Temple and Lehmann bounds for a Coulomb potential with an exponential well in the s wave

In the continuum in three dimensions, H = −½∇² + V(r) in atomic units, with V(r) = −1/r − 0.5e^(−0.25r). Bound the lowest level E with ℓ = 0, using N-term polynomials in r times r e^(−r) or in r² times r e^(−0.35r²) as reduced radial functions. Errors are relative to the binding energy.

Bounds are rounded outwards (lower ones down, upper ones up), and Temple's parameter ρ is rounded down. Errors and the gap come from the printed numbers.

Temple's bound, E ≥ ⟨H⟩ − σ²/(ρ − ⟨H⟩) with σ² = ⟨H²⟩ − ⟨H⟩², follows from (H − E)(H − ρ) ≥ 0. It needs a ρ above ⟨H⟩ and no higher than the rest of this sector's spectrum. Interval arithmetic shows V ≥ −0.0824 − 1.465/r. That Coulomb potential, a constant plus ½[−b/r] with b = 2.93, adds ½[−b²/(2n + 2)²] to that constant for n nodes. It therefore has its second level at −0.0824 + ½[−(2.93/4)²] ≈ −0.3507, so take ρ = −0.36. For reference, node counting gives −0.858036629 < E < −0.858036628. The tables give the N-term Ritz upper bound, that state's variance and Temple bound, and Lehmann's lower bound. Brackets give errors from the middle of the node count's interval.

For u = r e^(−r), Hu/u = −0.5 − 0.5e^(−0.25r). ⟨e^(−0.25r)⟩ = 512/729 ≈ 0.70233196, so ⟨H⟩ ≈ −0.85116598. The square is 0.25 + 0.5e^(−0.25r) + 0.25e^(−0.5r), so ⟨H²⟩ ≈ 0.2500000 + 0.3511660 + 0.1280000 ≈ 0.7291660 and σ² ≈ 0.0046825. Temple subtracts 0.0046825/0.49117 ≈ 0.009533.
With u normalized and ru added, the matrices of 1, H and H² are S ≈ [[1, 1.5], [1.5, 3]], H ≈ [[−0.851166, −1.21822], [−1.21822, −1.83239]] and G ≈ [[0.729166, 1.04072], [1.04072, 2.09404]]. From the unrounded entries, Ritz's equation is λ² + 0.9749699λ + 0.1008104 ≈ 0. Lehmann's bound, the best Temple bound in the span, is the root below ρ of det(G − ρH − λ(H − ρS)), here λ² − 2.275677λ − 2.695728 ≈ 0.
N | Ritz | its σ² | its Temple bound | Lehmann
1 | −0.8511 (0.81%) | 0.00468 | −0.8607 (0.31%) | −0.8607 (0.31%)
2 | −0.85739 (0.075%) | 0.00597 | −0.870 (1.4%) | −0.8598 (0.21%)
3 | −0.85787 (0.019%) | 0.00138 | −0.8607 (0.31%) | −0.85845 (0.048%)
4 | −0.8580282 (0.00098%) | 0.0000591 | −0.85815 (0.013%) | −0.858053 (0.0019%)
6 | −0.858036585 (5.1×10⁻⁶%) | 1.26×10⁻⁶ | −0.8580392 (0.00030%) | −0.85803699 (0.000042%)
At N = 6 (40 ms), the Ritz state's innermost 1% of probability carries 87% of σ², and its outermost 1% carries 2%. The node count's ρ = −0.29 would take Lehmann's bound to −0.85803688 (0.000029%).

For u = r e^(−0.35r²), Hu/u = −1/r + 1.05 − 0.245r² − 0.5e^(−0.25r). ⟨1/r⟩ = √70/(5√π) ≈ 0.9440697, ⟨r²⟩ = 15/7 ≈ 2.142857 and ⟨e^(−0.25r)⟩ ≈ 0.7208849, so ⟨H⟩ ≈ −0.779512. The square is 1/r² − 2.1/r + 1.1025 + 0.49r − 0.5145r² + 0.060025r⁴ + e^(−0.25r)/r − 1.05e^(−0.25r) + 0.245r²e^(−0.25r) + 0.25e^(−0.5r), so ⟨H²⟩ ≈ 1.400000 − 1.982546 + 1.102500 + 0.660849 − 1.102500 + 0.459375 + 0.731205 − 0.756929 + 0.338396 + 0.132394 ≈ 0.98274 and σ² ≈ 0.37510. Temple subtracts 0.37510/0.41951 ≈ 0.8941.
Adding r²u gives S ≈ [[1, 2.14286], [2.14286, 7.65306]], H ≈ [[−0.779512, −1.66428], [−1.66428, −3.16175]] and G ≈ [[0.982744, 1.58388], [1.58388, 4.21949]]. From the unrounded entries, Ritz's equation is λ² + 0.651633λ − 0.0996959 ≈ 0. Lehmann's is λ² + 0.287753λ − 1.90510 ≈ 0.
N | Ritz | its σ² | its Temple bound | Lehmann
1 | −0.779 (9.2%) | 0.375 | −1.674 (95%) | −1.674 (95%)
2 | −0.779 (9.2%) | 0.3774 | −1.680 (96%) | −1.532 (79%)
3 | −0.82426 (3.9%) | 0.35176 | −1.582 (84%) | −1.302 (52%)
4 | −0.8269 (3.6%) | 0.364 | −1.607 (87%) | −1.269 (48%)
6 | −0.8394 (2.2%) | 0.356 | −1.582 (84%) | −1.175 (37%)
8 | −0.845 (1.5%) | 0.3456 | −1.558 (82%) | −1.129 (32%)
At N = 8 (1.2 s), the Ritz state's innermost 1% of probability carries 82% of σ², and its outermost 1% carries 1%.

With ρ = −0.36, the tables give at best −0.85803699 ≤ E ≤ −0.858036585, a gap of 0.000047%.